NH₃⁸⁺ as an even chain: a lower bound from the local energy of a Jastrow function, built term by term from a shortlist

Two electrons move around these fixed nuclei, with positions (x, y, z) in bohr:
  1: charge 7 at (0, 0, −0.005)
  2: charge 1 at (0, 0, 0.275)
  3: charge 1 at (0, 0, 0.555)
  4: charge 1 at (0, 0, 0.835)
E is the ground-state energy. In atomic units, without the constant repulsion between the nuclei, H = −∇²/2 + V, where ∇ acts on the coordinates of both electrons, u is the distance between them, and V is 1/u plus the sum over electrons and nuclei of −(charge)/(distance). Write Δ for ∇².
A variational calculation with many Gaussians gives −57.741, a little above E (computed). The task is to prove a lower bound without a basis set.

Terms that are alike share a coefficient, and are written as sums:
  Σ is over all the nuclei
  Σ_A is over nucleus 1
  Σ_B is over nucleus 2
  Σ_C is over nucleus 3
  Σ_D is over nucleus 4
  Σ_K is over the pair (1, 2), 0.28 apart
  Σ_L is over the pair (2, 3), 0.28 apart
Inside a sum, a is an electron's distance from the first nucleus and b from the second. So |∇a| = 1 and Δa = 2/a, and c = ∇a·∇b is the cosine of the angle between the directions to the two nuclei. Also r² = x² + y² + z². A term for one electron stands for its sum over both.
Terms for both electrons depend on u and, inside a sum, on the electrons' distances a₁ and a₂ from the nucleus, on Hylleraas's coordinates s = a₁ + a₂ and t = a₁ − a₂, and on the scalar product h of their positions measured from it. In those terms p = a₁a₂, and c is instead h/p, the cosine of the angle between the electrons. Then
  |∇s|² = 2, |∇t|² = 2, |∇u|² = 2, |∇h|² = (s² + t²)/2, ∇s·∇t = 0, ∇s·∇u = s(1 − c)/u, ∇s·∇h = sc, ∇t·∇u = t(1 + c)/u, ∇t·∇h = −tc, ∇u·∇h = −u, Δs = 2s/p, Δt = −2t/p, Δu = 4/u, Δh = 0.
They may also use g = Σ(1/(0.02 + a²)) and v = z/√(0.05 + r²), with a subscript for the electron.

The local energy of φ = exp(−S) is
  W = Hφ/φ = V + ΔS/2 − |∇S|²/2.
For any state ψ, integration by parts gives ⟨ψ|H − W|ψ⟩ = ∫|∇ψ − ψ∇φ/φ|²/2 ≥ 0, so E ≥ inf W (Barta's inequality). Here S must be finite inside the region. It may have cusps, but no kink across a surface, which would add a delta function to W. W is concave in the coefficients of S, so optimizing them is a convex problem with one constraint for each configuration, and only a few constraints are active. Adding a multiple of f to S changes W at the rate Δf/2 − ∇S·∇f. It can raise the best bound by at most its coefficient times the sum of these rates, weighted by the active constraints' Lagrange multipliers. Limits are for ε → 0⁺. Where W diverges, the constraint is that its leading coefficient is not negative, and the rates are those of that coefficient. The rates use the printed coefficients. Multipliers and optimized values are only computed. The multipliers add up to 1, apart from those where W diverges, and negligible ones are left out. “Proved” means that W ≥ the bound was verified for all configurations by interval arithmetic on boxes, with 1/r as a coordinate far away, and with each pole bounded through its coefficient. In six dimensions that is costly, so only the last S is proved. To keep it affordable, the optimization holds the coefficient of each pole at a nucleus above 0.084, and that of 1/u above 0.15. The proved bound is rounded down, and the gaps and the final percentage come from the printed energies.

Start with S = α Σ_A(a) + β Σ_B(a) + γ Σ_C(a) + δ Σ_D(a), a product of orbitals on all the nuclei. W's poles at the nuclei must not be negative, so α ≥ 7, β ≥ 1, γ ≥ 1 and δ ≥ 1. But far away all the ∇a are parallel, so |∇S|² tends to at least 200, and the best bound is only −100. S needs each cusp only near its own nucleus.

The first new term comes from a scan of logarithms and reciprocals of sums over the nuclei, with constants sized from the charges and the variational calculation. Every candidate in turn is added, with all the coefficients roughly optimized, and one is picked by how much of the gap to the computed E it closes, with a penalty for its length. The other candidates shown are sampled afterwards, favouring those that gain, but leaving out any that beat it or nearly tie.

Round 1. About 180 candidates are tried for a term ηf, including these:
  f = ln(10 Σ_A(exp(−4a)) + Σ_B(exp(−4a)) + Σ_C(exp(−4a)) + Σ_D(exp(−4a))).
  f = ln(Σ(exp(−8a))), for which, with m for the sum, ∇m = Σ((−8 exp(−8a))∇a), Δm = Σ((64 − 16/a) exp(−8a)) and Δf = Δm/m − |∇m|²/m².
  f = ln(Σ_A(exp(−6a)) + Σ_B(exp(−6a)) + 0.5 Σ_C(exp(−6a)) + Σ_D(exp(−6a))).
  f = ln(Σ_A(exp(−6a)) + 0.5 Σ_B(exp(−6a)) + Σ_C(exp(−6a)) + Σ_D(exp(−6a))).
With all the coefficients optimized again:
  f | best η | bound
  ln(10 Σ_A(exp(−4a)) + Σ_B(exp(−4a)) + Σ_C(exp(−4a)) + Σ_D(exp(−4a))) | −1.2 | −60.4
  ln(Σ(exp(−8a))) | −0.20 | −61.3
  ln(Σ_A(exp(−6a)) + Σ_B(exp(−6a)) + 0.5 Σ_C(exp(−6a)) + Σ_D(exp(−6a))) | −0.29 | −61.0
  ln(Σ_A(exp(−6a)) + 0.5 Σ_B(exp(−6a)) + Σ_C(exp(−6a)) + Σ_D(exp(−6a))) | −0.32 | −61.0
Keep ln(10 Σ_A(exp(−4a)) + Σ_B(exp(−4a)) + Σ_C(exp(−4a)) + Σ_D(exp(−4a))), so that S = α Σ_A(a) + β Σ_B(a) + γ Σ_C(a) + δ Σ_D(a) + η ln(10 Σ_A(exp(−4a)) + Σ_B(exp(−4a)) + Σ_C(exp(−4a)) + Σ_D(exp(−4a))).
Refined further, the optimum has η ≈ −1.22, δ ≈ 0.424, γ ≈ −0.327, β ≈ 0.0428 and α ≈ 2.41, and before rounding gives inf W ≈ −60.37 (computed), which leaves a gap of 2.6 to the computed E.
At the optimum, the active constraints are:
  (1) electron 1 at (−0.14, 0, 0.14), 0.19 from nucleus 2; electron 2 at (0.31, 0, −0.18), 0.36 from nucleus 1; u ≈ 0.55: multiplier 1
  (2) electron 1 at (ε, 0, −0.005), on nucleus 1; electron 2 at (0.2, 0, −1.7), 1.7 from nucleus 1; u ≈ 1.7: εW → α − 3.82η − 7 (to three digits), multiplier 5.9
  (3) electron 1 at (ε, 0, 0.275), on nucleus 2; electron 2 at (0.06, 0, −0.26), 0.26 from nucleus 1; u ≈ 0.54: εW → β − 0.852η − 1 (to three digits), multiplier 0.26

Later terms often gain nothing until others are there, so a larger search, which is not shown, first makes a shortlist. From about 320 simple terms, sized in the same way, it adds many to S, picking each to reduce the mean square of W's shortfall below a goal near the computed E. It then drops the least useful of them until 10 are left, and repeats the adding and dropping twice more.
The later rounds go back to the S of round 1, and only decide in what order to add these terms, and when to stop. Each optimizes roughly with every unused one, then fully with the three that look best, and keeps the best of those. Their pairs are tried too, and the best pair is kept instead if it does clearly better and none of the three gains much alone. Only then are the pairs shown, without near-ties. A few other terms are drawn at random for comparison. They are never kept, and are left out if they nearly tie with the best of the three, or beat it.

Round 2. The shortlist has 10 candidates for a term ζf, and these look best:
  f = Σ_K(ln(0.03 + ab)), Δf = Σ_K(2a/(b(0.03 + ab)) + 2b/(a(0.03 + ab)) + 2c/(0.03 + ab) − a²/(0.03 + ab)² − b²/(0.03 + ab)² − 2abc/(0.03 + ab)²).
  f = Σ(u²/(1 + s + u)²), Δf = Σ(12/(1 + s + u)² − 8s(1 − c)/(1 + s + u)³ − 24u/(1 + s + u)³ − 4su²/(p(1 + s + u)³) + 12su(1 − c)/(1 + s + u)⁴ + 24u²/(1 + s + u)⁴).
  f = u/(0.5 + u), Δf = 4/(u(0.5 + u)) − 8/(0.5 + u)² + 4u/(0.5 + u)³.
Others, for comparison:
  f = Σ_B(t⁴/(0.3 + s)⁴), Δf = Σ_B(24t²/(0.3 + s)⁴ − 8t⁴/(p(0.3 + s)⁴) − 8st⁴/(p(0.3 + s)⁵) + 40t⁴/(0.3 + s)⁶).
  f = Σ_A(ln(0.2 + s)), Δf = Σ_A(2s/(p(0.2 + s)) − 2/(0.2 + s)²).
  f = Σ_B(t²/(0.3 + s + u)), Δf = Σ_B(4/(0.3 + s + u) − 4t²/(p(0.3 + s + u)) − 4t²(2 + c)/(u(0.3 + s + u)²) − 2st²/(p(0.3 + s + u)²) + 4st²(1 − c)/(u(0.3 + s + u)³) + 8t²/(0.3 + s + u)³).
  f = (g₁ + g₂)/(0.5 + u).
With all the coefficients optimized again:
  f | rates at (1), (2), (3) | weighted sum | best ζ | bound
  Σ_K(ln(0.03 + ab)) | −22, 9.3, 9.3 | 35 | 0.019 | −59.99
  Σ(u²/(1 + s + u)²) | −5.0, −0.068, −0.065 | −5.4 | −0.14 | −59.79
  u/(0.5 + u) | −5.4, 0, 0 | −5.4 | −0.21 | −59.67
  Σ_B(t⁴/(0.3 + s)⁴) | 0.14, 0, −2.1 | −0.41 | no gain (meaning under about 1% of what is left to gain)
  Σ_A(ln(0.2 + s)) | −9.7, 0.52, 0 | −6.6 | no gain
  Σ_B(t²/(0.3 + s + u)) | −2.4, 0, −0.94 | −2.6 | −0.15 | −60.21
  (g₁ + g₂)/(0.5 + u) | 1600, 0, 0 | 1600 | 0.00031 | −60.02
Keep u/(0.5 + u), so that S = α Σ_A(a) + β Σ_B(a) + γ Σ_C(a) + δ Σ_D(a) + η ln(10 Σ_A(exp(−4a)) + Σ_B(exp(−4a)) + Σ_C(exp(−4a)) + Σ_D(exp(−4a))) + ζu/(0.5 + u).
Refined further, the optimum has ζ ≈ −0.213, η ≈ −1.21, δ ≈ 0.502, γ ≈ −0.548, β ≈ 0.146 and α ≈ 2.48, and before rounding gives inf W ≈ −59.67 (computed), which leaves a gap of 1.9.
At the optimum, the active constraints are:
  (1) electron 1 at (0.12, 0, 0.11), 0.17 from nucleus 1; electron 2 at (1.19, 0, −0.08), 1.2 from nuclei 1 and 2; u ≈ 1.1: multiplier 0.95
  (2) electron 1 at (0.01, 0, 0.37), 0.096 from nucleus 2; electron 2 at (0.01, 0, 0.09), 0.096 from nucleus 1; u ≈ 0.28: multiplier 0.05
  (3) electron 1 at (ε, 0, −0.005), on nucleus 1; electron 2 at (0.45, 0, 0.14), 0.47 from nuclei 1 and 2; u ≈ 0.47: εW → α − 3.82η − 7 (to three digits), multiplier 6.6
  (4) electron 1 at (0.11, 0, 0.13), 0.17 from nucleus 1; electron 2 at (0.11 − 0.1ε, 0.6ε, 0.13 + 0.8ε), 0.17 from nucleus 1; u → 0: εW → 3.98ζ + 0.995 (to three digits), multiplier 0.056

Round 3. The shortlist has nine candidates for a term κf, and these look best:
  f = Σ_B(ln(0.1 + a²)), Δf = Σ_B(6/(0.1 + a²) − 4a²/(0.1 + a²)²).
  f = Σ(t²/(0.3 + s)²), Δf = Σ(4/(0.3 + s)² − 4t²/(p(0.3 + s)²) − 4st²/(p(0.3 + s)³) + 12t²/(0.3 + s)⁴).
  f = Σ_K(ln(0.03 + ab)).
Others, for comparison:
  f = 1/(0.03 + r²), Δf = 8r²/(0.03 + r²)³ − 6/(0.03 + r²)².
  f = Σ_B(t²/(0.3 + s)³), Δf = Σ_B(4/(0.3 + s)³ − 4t²/(p(0.3 + s)³) − 6st²/(p(0.3 + s)⁴) + 24t²/(0.3 + s)⁵).
  f = Σ(t²/(1 + s)²), Δf = Σ(4/(1 + s)² − 4t²/(p(1 + s)²) − 4st²/(p(1 + s)³) + 12t²/(1 + s)⁴).
  f = u, Δf = 4/u.
With all the coefficients optimized again:
  f | rates at (1), (2), (3), (4) | weighted sum | best κ | bound
  Σ_B(ln(0.1 + a²)) | 7.6, 52, 0, 0 | 9.8 | 0.080 | −59.30
  Σ(t²/(0.3 + s)²) | −11, 4.6, −2.6, 0 | −27 | −0.026 | −59.45
  Σ_K(ln(0.03 + ab)) | −8.9, 30, 9.3, 0 | 54 | 0.027 | −59.21
  1/(0.03 + r²) | 330, −500, 0, 0 | 290 | 0.00027 | −59.61
  Σ_B(t²/(0.3 + s)³) | −2.9, 15, 0, 0 | −2.0 | −0.051 | −59.60
  Σ(t²/(1 + s)²) | −7.0, 0.90, −0.58, 0 | −10 | −0.060 | −59.38
  u | −1.0, 8.0, 0, 2.0 | −0.44 | no gain
Keep Σ_K(ln(0.03 + ab)), so that S = α Σ_A(a) + β Σ_B(a) + γ Σ_C(a) + δ Σ_D(a) + η ln(10 Σ_A(exp(−4a)) + Σ_B(exp(−4a)) + Σ_C(exp(−4a)) + Σ_D(exp(−4a))) + ζu/(0.5 + u) + κ Σ_K(ln(0.03 + ab)).
Refined further, the optimum has κ ≈ 0.0276, ζ ≈ −0.157, η ≈ −1.07, δ ≈ 0.378, γ ≈ −0.232, β ≈ −0.0223 and α ≈ 2.84, and before rounding gives inf W ≈ −59.22 (computed), which leaves a gap of 1.5.
At the optimum, the active constraints are:
  (1) electron 1 at (0.08, 0, 0.008), 0.081 from nucleus 1; electron 2 at (0.503, 0, 0.066), 0.51 from nucleus 1; u ≈ 0.43: multiplier 0.59
  (2) electron 1 at (0.13, 0, 0.22), 0.14 from nucleus 2; electron 2 at (−0.05, 0, −0.15), 0.15 from nucleus 1; u ≈ 0.41: multiplier 0.25
  (3) electron 1 at (0.02, 0, 0.06), 0.068 from nucleus 1; electron 2 at (0.12, 0, 0.29), 0.12 from nucleus 2; u ≈ 0.25: multiplier 0.11
  (4) electron 1 at (0, 0, −0.09), 0.085 from nucleus 1; electron 2 at (0, 0, −0.59), 0.59 from nucleus 1; u ≈ 0.50: multiplier 0.05

Round 4. The shortlist has eight candidates for a term νf, and these look best:
  f = Σ_A(t²/(0.5 + u)²), Δf = Σ_A(4/(0.5 + u)² − 4t²/(p(0.5 + u)²) − 8t²(2 + c)/(u(0.5 + u)³) + 12t²/(0.5 + u)⁴).
  f = Σ(h/(0.2 + s)²), Δf = Σ(−4hs/(p(0.2 + s)³) − 4sc/(0.2 + s)³ + 12h/(0.2 + s)⁴).
  f = Σ(u²/(1 + s + u)²).
Others, for comparison:
  f = Σ_K((a − b)³), Δf = Σ_K(−6a²/b + 30a + 6b²/a − 30b − 12ac + 12bc).
  f = ln(Σ_A(exp(−8a)) + 1.5 Σ_B(exp(−8a)) + Σ_C(exp(−8a)) + Σ_D(exp(−8a))).
With all the coefficients optimized again:
  f | rates at (1), (2), (3), (4) | weighted sum | best ν | bound
  Σ_A(t²/(0.5 + u)²) | −13, 2.4, −12, −12 | −9.0 | −0.074 | −58.74
  Σ(h/(0.2 + s)²) | −15, 12, −10, −12 | −7.6 | −0.024 | −59.07
  Σ(u²/(1 + s + u)²) | 2.9, −4.2, 4.4, 2.8 | 1.3 | 0.073 | −59.14
  Σ_K((a − b)³) | −0.71, 1.2, −2.1, 2.3 | −0.23 | no gain
  ln(Σ_A(exp(−8a)) + 1.5 Σ_B(exp(−8a)) + Σ_C(exp(−8a)) + Σ_D(exp(−8a))) | 14.3, −10.2, −67.2, 21.7 | −0.42 | no gain
Keep Σ_A(t²/(0.5 + u)²), so that S = α Σ_A(a) + β Σ_B(a) + γ Σ_C(a) + δ Σ_D(a) + η ln(10 Σ_A(exp(−4a)) + Σ_B(exp(−4a)) + Σ_C(exp(−4a)) + Σ_D(exp(−4a))) + ζu/(0.5 + u) + κ Σ_K(ln(0.03 + ab)) + ν Σ_A(t²/(0.5 + u)²).
Refined further, the optimum has ν ≈ −0.0747, κ ≈ 0.0207, ζ ≈ −0.213, η ≈ −1.12, δ ≈ 0.193, γ ≈ −0.0272, β ≈ −0.0383 and α ≈ 2.61, and before rounding gives inf W ≈ −58.74 (computed), which leaves a gap of 1.0.
At the optimum, the active constraints with the largest multipliers, apart from those where W diverges, are:
  (1) electron 1 at (−0.094, 0, −0.101), 0.13 from nucleus 1; electron 2 at (0.231, 0, 0.177), 0.25 from nucleus 2; u ≈ 0.43: multiplier 0.7
  (2) electron 1 at (0.03, 0, 0.06), 0.072 from nucleus 1; electron 2 at (0.1, 0, 0.21), 0.12 from nucleus 2; u ≈ 0.17: multiplier 0.13
  (3) electron 1 at (−0.05, 0, −0.09), 0.099 from nucleus 1; electron 2 at (0.64, 0, 0.13), 0.65 from nucleus 1; u ≈ 0.72: multiplier 0.1
  (4) electron 1 at (−0.06, 0, 0.11), 0.13 from nucleus 1; electron 2 at (0.6, 0, 0.04), 0.60 from nucleus 1; u ≈ 0.66: multiplier 0.04

Round 5. The shortlist has seven candidates for a term τf, and these look best:
  f = Σ(h/(0.2 + s)²).
  f = Σ(u²/(1 + s + u)²).
  f = (v₁ − v₂)²/(0.2 + u).
Another, for comparison:
  f = ln(Σ_A(exp(−15a)) + Σ_B(exp(−15a)) + Σ_C(exp(−15a)) + 0.2 Σ_D(exp(−15a))).
With all the coefficients optimized again:
  f | best τ | bound
  Σ(h/(0.2 + s)²) | 0.015 | −58.67
  Σ(u²/(1 + s + u)²) | −0.056 | −58.65
  (v₁ − v₂)²/(0.2 + u) | −0.0027 | −58.68
  ln(Σ_A(exp(−15a)) + Σ_B(exp(−15a)) + Σ_C(exp(−15a)) + 0.2 Σ_D(exp(−15a))) | no gain
Some pairs, as τf + ξg:
  f | g | best τ, ξ | bound
  Σ(u²/(1 + s + u)²) | (v₁ − v₂)²/(0.2 + u) | −0.069, −0.0020 | −58.56
  Σ(u²/(1 + s + u)²) | Σ(h/(0.2 + s)²) | −0.17, −0.032 | −58.62
  Σ(h/(0.2 + s)²) | (v₁ − v₂)²/(0.2 + u) | 0.017, −0.0021 | −58.57
Keep Σ(u²/(1 + s + u)²) and (v₁ − v₂)²/(0.2 + u), so that S = α Σ_A(a) + β Σ_B(a) + γ Σ_C(a) + δ Σ_D(a) + η ln(10 Σ_A(exp(−4a)) + Σ_B(exp(−4a)) + Σ_C(exp(−4a)) + Σ_D(exp(−4a))) + ζu/(0.5 + u) + κ Σ_K(ln(0.03 + ab)) + ν Σ_A(t²/(0.5 + u)²) + τ Σ(u²/(1 + s + u)²) + ξ(v₁ − v₂)²/(0.2 + u).
Refined further, the optimum has ξ ≈ −0.00193, τ ≈ −0.0693, ν ≈ −0.14, κ ≈ 0.024, ζ ≈ −0.209, η ≈ −1.03, δ ≈ 0.199, γ ≈ −0.0256, β ≈ −0.0133 and α ≈ 2.92, and before rounding gives inf W ≈ −58.56 (computed), which leaves a gap of 0.82.
At the optimum, the active constraints are:
  (1) electron 1 at (−0.062, 0.104, −0.066), 0.14 from nucleus 1; electron 2 at (0.274, 0, 0.139), 0.31 from nuclei 1 and 2; u ≈ 0.41: multiplier 0.61
  (2) electron 1 at (0.102, 0, 0.025), 0.11 from nucleus 1; electron 2 at (0.121, 0, 0.224), 0.13 from nucleus 2; u ≈ 0.20: multiplier 0.25
  (3) electron 1 at (0.028, 0, −0.078), 0.078 from nucleus 1; electron 2 at (0.134, 0, −0.161), 0.21 from nucleus 1; u ≈ 0.13: multiplier 0.11
  (4) electron 1 at (0, 0, 0.07), 0.075 from nucleus 1; electron 2 at (0, 0, 0.2), 0.075 from nucleus 2; u ≈ 0.13: multiplier 0.03
  (5) electron 1 at (ε, 0, −0.005), on nucleus 1; electron 2 at (1/ε, 0, −0.1/ε), far away: εW → α − 3.82η + 9.33κ − 7 (to three digits), multiplier 1.2

Round 6. The shortlist has five candidates for a term θf, and these look best:
  f = ln(Σ(1/(0.1 + a²))), for which, with m for the sum, ∇m = Σ((−2a/(0.1 + a²)²)∇a), Δm = Σ(8a²/(0.1 + a²)³ − 6/(0.1 + a²)²) and Δf = Δm/m − |∇m|²/m².
  f = Σ_L((a − b)²), Δf = Σ_L(12 − 4a/b − 4b/a − 4c).
  f = Σ(t²/(0.3 + s)²).
Others, for comparison:
  f = Σ_B(t²/(1 + s)³), Δf = Σ_B(4/(1 + s)³ − 4t²/(p(1 + s)³) − 6st²/(p(1 + s)⁴) + 24t²/(1 + s)⁵).
  f = z²/(0.01 + r²), Δf = 2/(0.01 + r²) − 14z²/(0.01 + r²)² + 8r²z²/(0.01 + r²)³.
  f = Σ(t⁴/(0.3 + s)⁴), Δf = Σ(24t²/(0.3 + s)⁴ − 8t⁴/(p(0.3 + s)⁴) − 8st⁴/(p(0.3 + s)⁵) + 40t⁴/(0.3 + s)⁶).
  f = Σ_A(h/(0.2 + s)²), Δf = Σ_A(−4hs/(p(0.2 + s)³) − 4sc/(0.2 + s)³ + 12h/(0.2 + s)⁴).
With all the coefficients optimized again:
  f | rates at (1), (2), (3), (4), (5) | weighted sum | best θ | bound
  ln(Σ(1/(0.1 + a²))) | 7.26, −17.2, 5.65, −40.8, 0 | −0.47 | −0.041 | −58.54
  Σ_L((a − b)²) | 0.75, 0.32, −0.90, −7.5, 0 | 0.21 | 0.22 | −58.53
  Σ(t²/(0.3 + s)²) | 5.2, 4.3, 4.0, −0.68, 0 | 4.7 | 0.036 | −58.47
  Σ_B(t²/(1 + s)³) | 0.40, 0.30, 0.38, −0.37, 0 | 0.35 | 0.21 | −58.53
  z²/(0.01 + r²) | 11, 19, −120, −150, 0 | −6.2 | no gain
  Σ(t⁴/(0.3 + s)⁴) | 1.2, 2.2, 1.4, 2.4, 0 | 1.5 | 0.017 | −58.55
  Σ_A(h/(0.2 + s)²) | 5.06, −7.19, −12.4, −12.7, 0 | −0.46 | no gain
Keep Σ(t²/(0.3 + s)²), so that S = α Σ_A(a) + β Σ_B(a) + γ Σ_C(a) + δ Σ_D(a) + η ln(10 Σ_A(exp(−4a)) + Σ_B(exp(−4a)) + Σ_C(exp(−4a)) + Σ_D(exp(−4a))) + ζu/(0.5 + u) + κ Σ_K(ln(0.03 + ab)) + ν Σ_A(t²/(0.5 + u)²) + τ Σ(u²/(1 + s + u)²) + ξ(v₁ − v₂)²/(0.2 + u) + θ Σ(t²/(0.3 + s)²).
Refined further, the optimum has θ ≈ 0.0366, ξ ≈ −0.00319, τ ≈ −0.0827, ν ≈ −0.179, κ ≈ 0.0293, ζ ≈ −0.208, η ≈ −1.03, δ ≈ 0.158, γ ≈ −0.0291, β ≈ 0.0225 and α ≈ 2.87, and before rounding gives inf W ≈ −58.47 (computed), which leaves a gap of 0.73.
At the optimum, the active constraints with the largest multipliers, apart from those where W diverges, are:
  (1) electron 1 at (0.007, 0.118, −0.025), 0.12 from nucleus 1; electron 2 at (0.243, 0, 0.176), 0.26 from nucleus 2; u ≈ 0.33: multiplier 0.58
  (2) electron 1 at (0.04, 0, −0.06), 0.068 from nucleus 1; electron 2 at (0.15, 0, −0.09), 0.17 from nucleus 1; u ≈ 0.11: multiplier 0.16
  (3) electron 1 at (0.11, 0, 0.25), 0.11 from nucleus 2; electron 2 at (0.12, 0, −0.04), 0.13 from nucleus 1; u ≈ 0.29: multiplier 0.12
  (4) electron 1 at (−0.04, 0, 0.08), 0.094 from nucleus 1; electron 2 at (1.29, 0, −0.34), 1.3 from nucleus 1; u ≈ 1.4: multiplier 0.1

Round 7. The shortlist has four candidates for a term ωf, and these look best:
  f = Σ(h/(0.2 + s)²).
  f = ln(Σ(1/(0.1 + a²))).
  f = Σ_L((a − b)²).
Others, for comparison:
  f = Σ_L(1/(0.1 + ab)), Δf = Σ_L(−2a/(b(0.1 + ab)²) − 2b/(a(0.1 + ab)²) − 2c/(0.1 + ab)² + 2a²/(0.1 + ab)³ + 2b²/(0.1 + ab)³ + 4abc/(0.1 + ab)³).
  f = Σ_L(ln(0.01 + ab)), Δf = Σ_L(2a/(b(0.01 + ab)) + 2b/(a(0.01 + ab)) + 2c/(0.01 + ab) − a²/(0.01 + ab)² − b²/(0.01 + ab)² − 2abc/(0.01 + ab)²).
With all the coefficients optimized again:
  f | best ω | bound
  Σ(h/(0.2 + s)²) | −0.048 | −58.41
  ln(Σ(1/(0.1 + a²))) | −0.032 | −58.43
  Σ_L((a − b)²) | 0.18 | −58.45
  Σ_L(1/(0.1 + ab)) | 0.0049 | −58.45
  Σ_L(ln(0.01 + ab)) | no gain
Some pairs, as ωf + σg:
  f | g | best ω, σ | bound
  Σ(h/(0.2 + s)²) | Σ_L((a − b)²) | −0.047, 0.23 | −58.39
  Σ(h/(0.2 + s)²) | ln(Σ(1/(0.1 + a²))) | −0.057, −0.041 | −58.36
  ln(Σ(1/(0.1 + a²))) | Σ_L((a − b)²) | −0.028, 0.067 | −58.42
Keep Σ(h/(0.2 + s)²) and ln(Σ(1/(0.1 + a²))), so that S = α Σ_A(a) + β Σ_B(a) + γ Σ_C(a) + δ Σ_D(a) + η ln(10 Σ_A(exp(−4a)) + Σ_B(exp(−4a)) + Σ_C(exp(−4a)) + Σ_D(exp(−4a))) + ζu/(0.5 + u) + κ Σ_K(ln(0.03 + ab)) + ν Σ_A(t²/(0.5 + u)²) + τ Σ(u²/(1 + s + u)²) + ξ(v₁ − v₂)²/(0.2 + u) + θ Σ(t²/(0.3 + s)²) + ω Σ(h/(0.2 + s)²) + σ ln(Σ(1/(0.1 + a²))).
Refined further, the optimum has σ ≈ −0.0407, ω ≈ −0.055, θ ≈ 0.0676, ξ ≈ −0.00225, τ ≈ −0.285, ν ≈ −0.191, κ ≈ 0.0347, ζ ≈ −0.211, η ≈ −1.05, δ ≈ 0.233, γ ≈ −0.166, β ≈ 0.031 and α ≈ 2.74, and before rounding gives inf W ≈ −58.36 (computed), which leaves a gap of 0.62.
At the optimum, the active constraints with the largest multipliers, apart from those where W diverges, are:
  (1) electron 1 at (0.092, 0.077, −0.011), 0.12 from nucleus 1; electron 2 at (0.247, 0, 0.068), 0.26 from nucleus 1; u ≈ 0.19: multiplier 0.48
  (2) electron 1 at (0.096, 0, −0.05), 0.11 from nucleus 1; electron 2 at (−0.258, 0, 0.157), 0.28 from nucleus 2; u ≈ 0.41: multiplier 0.3
  (3) electron 1 at (−0.01, 0, 0.19), 0.086 from nucleus 2; electron 2 at (0.14, 0, −0.17), 0.22 from nucleus 1; u ≈ 0.39: multiplier 0.08
  (4) electron 1 at (0, 0, 0.35), 0.075 from nucleus 2; electron 2 at (0, 0, −0.1), 0.095 from nucleus 1; u ≈ 0.45: multiplier 0.06

Round 8. The shortlist has two candidates for a term λf:
  f = Σ_L((a − b)²).
  f = Σ_B(ln(0.1 + a²)).
Others, for comparison:
  f = (g₁ − g₂)²/(0.2 + u).
  f = Σ_A(u²/(0.2 + s)), Δf = Σ_A(12/(0.2 + s) − 4s(1 − c)/(0.2 + s)² − 2su²/(p(0.2 + s)²) + 4u²/(0.2 + s)³).
  f = ln(Σ_A(exp(−8a)) + 0.1 Σ_B(exp(−8a)) + Σ_C(exp(−8a)) + Σ_D(exp(−8a))).
With all the coefficients optimized again:
  f | best λ | bound
  Σ_L((a − b)²) | 0.088 | −58.34
  Σ_B(ln(0.1 + a²)) | −0.11 | −58.23
  (g₁ − g₂)²/(0.2 + u) | no gain
  Σ_A(u²/(0.2 + s)) | no gain
  ln(Σ_A(exp(−8a)) + 0.1 Σ_B(exp(−8a)) + Σ_C(exp(−8a)) + Σ_D(exp(−8a))) | 0.027 | −58.33
Keep Σ_B(ln(0.1 + a²)), so that S = α Σ_A(a) + β Σ_B(a) + γ Σ_C(a) + δ Σ_D(a) + η ln(10 Σ_A(exp(−4a)) + Σ_B(exp(−4a)) + Σ_C(exp(−4a)) + Σ_D(exp(−4a))) + ζu/(0.5 + u) + κ Σ_K(ln(0.03 + ab)) + ν Σ_A(t²/(0.5 + u)²) + τ Σ(u²/(1 + s + u)²) + ξ(v₁ − v₂)²/(0.2 + u) + θ Σ(t²/(0.3 + s)²) + ω Σ(h/(0.2 + s)²) + σ ln(Σ(1/(0.1 + a²))) + λ Σ_B(ln(0.1 + a²)).
Refined further, the optimum has λ ≈ −0.111, σ ≈ −0.11, ω ≈ −0.0635, θ ≈ 0.0503, ξ ≈ −0.00207, τ ≈ −0.315, ν ≈ −0.183, κ ≈ 0.0515, ζ ≈ −0.208, η ≈ −0.73, δ ≈ −0.177, γ ≈ 0.475, β ≈ 0.0963 and α ≈ 3.81, and before rounding gives inf W ≈ −58.23 (computed), which leaves a gap of 0.49.
The search went on, but no later round gained much, so the rest of the shortlist is left unused.

With the coefficients rounded one at a time, optimizing the rest again, and with room left for the interval arithmetic,
  S = 3.85 Σ_A(a) + 0.1 Σ_B(a) + 0.49 Σ_C(a) − 0.2 Σ_D(a) − 0.72 ln(10 Σ_A(exp(−4a)) + Σ_B(exp(−4a)) + Σ_C(exp(−4a)) + Σ_D(exp(−4a))) − 0.21u/(0.5 + u) + 0.052 Σ_K(ln(0.03 + ab)) − 0.18 Σ_A(t²/(0.5 + u)²) − 0.3 Σ(u²/(1 + s + u)²) − 0.002(v₁ − v₂)²/(0.2 + u) + 0.05 Σ(t²/(0.3 + s)²) − 0.06 Σ(h/(0.2 + s)²) − 0.11 ln(Σ(1/(0.1 + a²))) − 0.11 Σ_B(ln(0.1 + a²))
is proved to give E ≥ −58.29. Without the electrons' repulsion the energy would be −62.02 (computed), so the bound recovers about 87% of what the repulsion adds.